Spectral gap of a quantum graph with seven vertices and 13 wires

The wires are AC, AE, AG, BC, BE, CD, DE, DF, DG, FG of length 1; AB, CE, CF of length 3. The Hamiltonian is −d²/dx², with ψ continuous and outgoing slopes that add up to zero at each vertex, so λ₁ = 0. Bound the gap λ₂. How far does it rise when two vertices are merged?

Bounds are rounded outwards (lower ones down, upper ones up). Percentages and ratios come from the printed bounds.

No single cut disconnects the graph, so rearrangement compares it with a ring of the same length 19: λ₂ ≥ 4π²/361 ≥ 0.109.

From above, take ψ linear on each wire, with A = −2, B = −7, C = −1, D = 4, E = −4, F = 10, G = 6.

wire | ℓ | ∫ψ′² | ∫ψ | ∫ψ²
AB | 3 | 25/3 | −27/2 | 67
AC | 1 | 1 | −3/2 | 7/3
AE | 1 | 4 | −3 | 28/3
AG | 1 | 64 | 2 | 28/3
BC | 1 | 36 | −4 | 19
BE | 1 | 9 | −11/2 | 31
CD | 1 | 25 | 3/2 | 13/3
CE | 3 | 3 | −15/2 | 21
CF | 3 | 121/3 | 27/2 | 91
DE | 1 | 64 | 0 | 16/3
DF | 1 | 36 | 7 | 52
DG | 1 | 4 | 5 | 76/3
FG | 1 | 16 | 8 | 196/3
all | 19 | 932/3 | 2 | 1207/3

With its mean removed, λ₂ ≤ (932/3)/(1207/3 − 2²/19) = 17708/22921 ≤ 0.7726.

On all such functions, ∫ψ′² − 0.75∫ψ² has the diagonal (1.833, 1.083, 1.417, 3, 1.833, 1.083, 2.25) and the off-diagonals −1.125 for ℓ = 1 and −0.7083 for ℓ = 3. Of its pivots 1.83, 0.810, −2.28, 3.56, 6.34, 0.732, 0.234, one is negative, so these functions' gap exceeds 0.75. The rest of a general ψ vanishes at the vertices, adds its energy without a cross term, and costs at least π²/9. By Cauchy–Schwarz, 1/λ₂ ≤ 1/0.75 + 9/π², so λ₂ ≥ 0.4453. Dividing the wires into equal elements, the same two arguments give:

length | nodes | lower | upper | width/upper | time
1 | 13 | 0.560 | 0.595 | 5.9% | 2 ms
1/2 | 32 | 0.5659 | 0.5743 | 1.5% | 2 ms
1/4 | 70 | 0.5671 | 0.5692 | 0.37% | 5 ms
1/8 | 146 | 0.56737 | 0.56789 | 0.092% | 10 ms

On a wire of length ℓ, a solution of energy k² is fixed by its end values, which allows an exact count. The number of levels below k² is Σ⌊kℓ/π⌋ plus the number of negative Gaussian pivots of the vertex matrix with diagonal Σ cot kℓ and off-diagonals −1/sin kℓ.

Here every kℓ is below π, so only the pivots count.

k | pivots, A to G | count
0.7533 | 2.38, 0.602, −7.83, 4.54, 7.49, 0.709, 0.00027 | 1
0.75331 | 2.38, 0.602, −7.83, 4.54, 7.49, 0.708, −0.00038 | 2

The count alone gives 0.567460 ≤ λ₂ ≤ 0.567476, and its lower bound is 5.2 times the first one.

Merging is one constraint, so the new gap lies between λ₂ and λ₃. The same count gives λ₃ ≤ 0.8180, and is repeated for seven of the 21 pairs, starting where the trial ψ differs most.

merged | trial ψ at its vertices | new λ₂ ≥ | new λ₂ ≤ | change of midpoint
B with F | −7, 10 | 0.81037 | 0.81038 | +43%
A with F | −2, 10 | 0.81390 | 0.81391 | +43%
E with G | −4, 6 | 0.64682 | 0.64683 | +14%
C with G | −1, 6 | 0.59428 | 0.59429 | +4.7%
D with F | 4, 10 | 0.63664 | 0.63665 | +12%
F with G | 10, 6 | 0.61149 | 0.61150 | +7.8%
A with E | −2, −4 | 0.56827 | 0.56828 | +0.14%

Among these, the largest rise is 43%, for A with F.